Completing the square for H₇⁶⁺ as a capped trigonal antiprism

Nuclei 1–3 (charge 1) are at height z = 0.6, 0.72 from the z axis, at azimuths 0°, 120° and 240°; nuclei 4–6 (charge 1) are at height z = −0.6, 0.72 from the z axis, at azimuths 60°, 180° and 300°; nucleus 7 (charge 1) is at (0,0,1.56). They are held fixed. An electron in ℝ³, at distances r₁, …, r₇ from them, has H = −½Δ − 1/r₁ − … − 1/r₇ in atomic units. We bound its ground energy E from below by an inequality that holds point by point.

Bounds are rounded outwards (lower ones down, upper ones up). Gaps, and the percentages of them closed, come from the printed numbers.

For any real vector field F, ‖∇ψ + Fψ‖² ≥ 0 shows that E is at least the infimum of W = V + ½div F − ½|F|², V being H's potential. With unit vectors uᵢ pointing away from the nuclei, div uᵢ = 2/rᵢ. So F = u₁ + u₂ + u₃ + u₄ + u₅ + u₆ + u₇ cancels V exactly, but reaches |F| = 7 far away and proves only E ≥ −24.5.

The point group C₃v makes the sites within {1–3} and {4–6} equivalent. The distances are
site | to 1 | to 2 | to 3 | to 4 | to 5 | to 6 | to 7
1 | 0 | 1.25 | 1.25 | 1.40 | 1.87 | 1.40 | 1.2
4 | 1.40 | 1.40 | 1.87 | 0 | 1.25 | 1.25 | 2.28
7 | 1.2 | 1.2 | 1.2 | 2.28 | 2.28 | 2.28 | 0

Keep those cusps but let F = Σ fᵢuᵢ weaken with tᵢ = rᵢ/(rᵢ + 1.2). Then V + ½div F = Σ [(fᵢ − Zᵢ)/rᵢ + ½uᵢ·∇fᵢ], Zᵢ being the charges. Tuning the coefficients, and then searching among round ones nearby, gives
f₁ = 1 − 2.3t₁ − 1.8t₁² + 1.3t₁(t₂+t₃) + 1.4t₁(t₄+t₆) − 0.4t₁t₅ + t₁t₇,
f₄ = 1 − 1.4t₄ − 2.9t₄² + 0.4t₄(t₁+t₂) − 0.5t₄t₃ + 0.8t₄(t₅+t₆) + 0.5t₄t₇,
f₇ = 1 − 1.5t₇ − 2.4t₇² − 0.3t₇(t₁+t₂+t₃) + 0.2t₇(t₄+t₅+t₆),
and the others by symmetry. Far away every t is 1, so Σ fᵢ = 3×2.9 + 3×(−0.9) + (−3.2) = 2.8 and W = −3.92. At some nearer points, in floating point, with W from the two rounded columns before it:
point | all tᵢ | all fᵢ | V + ½div F | ½F² | W
centroid | 0.40 0.40 0.40 0.48 0.48 0.48 0.53 | 0.88 0.88 0.88 0.22 0.22 0.22 −0.50 | −5.520 | 0.025 | −5.545
midway 1–7 | 0.33 0.47 0.47 0.60 0.62 0.60 0.33 | 1.03 0.86 0.86 −0.14 −0.17 −0.14 0.23 | −4.717 | 0.680 | −5.397
midway 1–2 | 0.34 0.34 0.47 0.51 0.56 0.56 0.46 | 0.96 0.96 0.79 0.12 −5×10⁻⁵ −5×10⁻⁵ −0.21 | −5.127 | 0.283 | −5.410
midway 4–5 | 0.56 0.51 0.56 0.34 0.34 0.47 0.65 | 0.85 0.82 0.85 0.57 0.57 0.19 −1.14 | −4.758 | 0.660 | −5.418
midway 1–4 | 0.37 0.48 0.54 0.37 0.54 0.48 0.58 | 0.98 0.85 0.84 0.53 0.03 0.20 −0.77 | −4.792 | 0.615 | −5.407
At a nucleus W stays finite, but can depend on the direction of approach: −4.77 ± 0.58 at 1, −4.94 ± 0.41 at 4 and −5.53 ± 0.05 at 7. The lowest value that a search finds is −5.585, at the distances 1.6, 1.6, 2.1, 0.24, 1.4, 1.4, 2.5 from the nuclei. Points prove nothing between them, so interval arithmetic covers space, up to symmetry, with about 60000 boxes, and proves W ≥ −5.59 in all of them and beyond. Hence E ≥ −5.59.

W is concave in the coefficients, so tuning them is a convex problem. The proved floors below come from unrounded coefficients, tuned with a penalty on their size and a margin far away to spare boxes; the last column is the optimum without those, on sample points and uncertified. If ten million boxes give no proof, the penalty is raised, and the table counts only the last try. Gaps are measured from the top of −5.3762 ≤ E ≤ −5.3741, which 14 Sturmian shells give in 1.9 s.
terms in fᵢ | coefficients | E ≥ | gap/(−E) | boxes | time | optimum
tᵢ | 3 | −7.54 | 40% | 2000 | 1.0 s | −7.52
up to tᵢ² | 6 | −7.13 | 33% | 40000 | 0.7 s | −7.07
up to tᵢ⁴ | 12 | −5.89 | 9.6% | 90000 | 1.0 s | −5.85
up to tᵢ², tᵢtⱼ | 16 | −5.52 | 2.7% | 300000 | 5.0 s | −5.51
up to tᵢ³, tᵢtⱼ | 19 | −5.455 | 1.5% | 1000000 | 18 s | −5.453
up to tᵢ⁴, tᵢtⱼ, tᵢ²tⱼ, tᵢtⱼ² | 42 | −5.399 | 0.46% | 7000000 | 75 s | −5.391

From the optimum −7.07, two more powers of tᵢ close 72% of the gap, and the products tᵢtⱼ instead close 92%. Leaving out one product and its symmetric partners lowers the optimum −5.51 to −5.54 for t₁t₄ (1.40 apart), but widens the fourth row's optimal gap by under a fifth for t₁t₂ (1.25 apart), t₁t₅ (1.87 apart), t₁t₇ (1.2 apart), t₄t₅ (1.25 apart) or t₄t₇ (2.28 apart).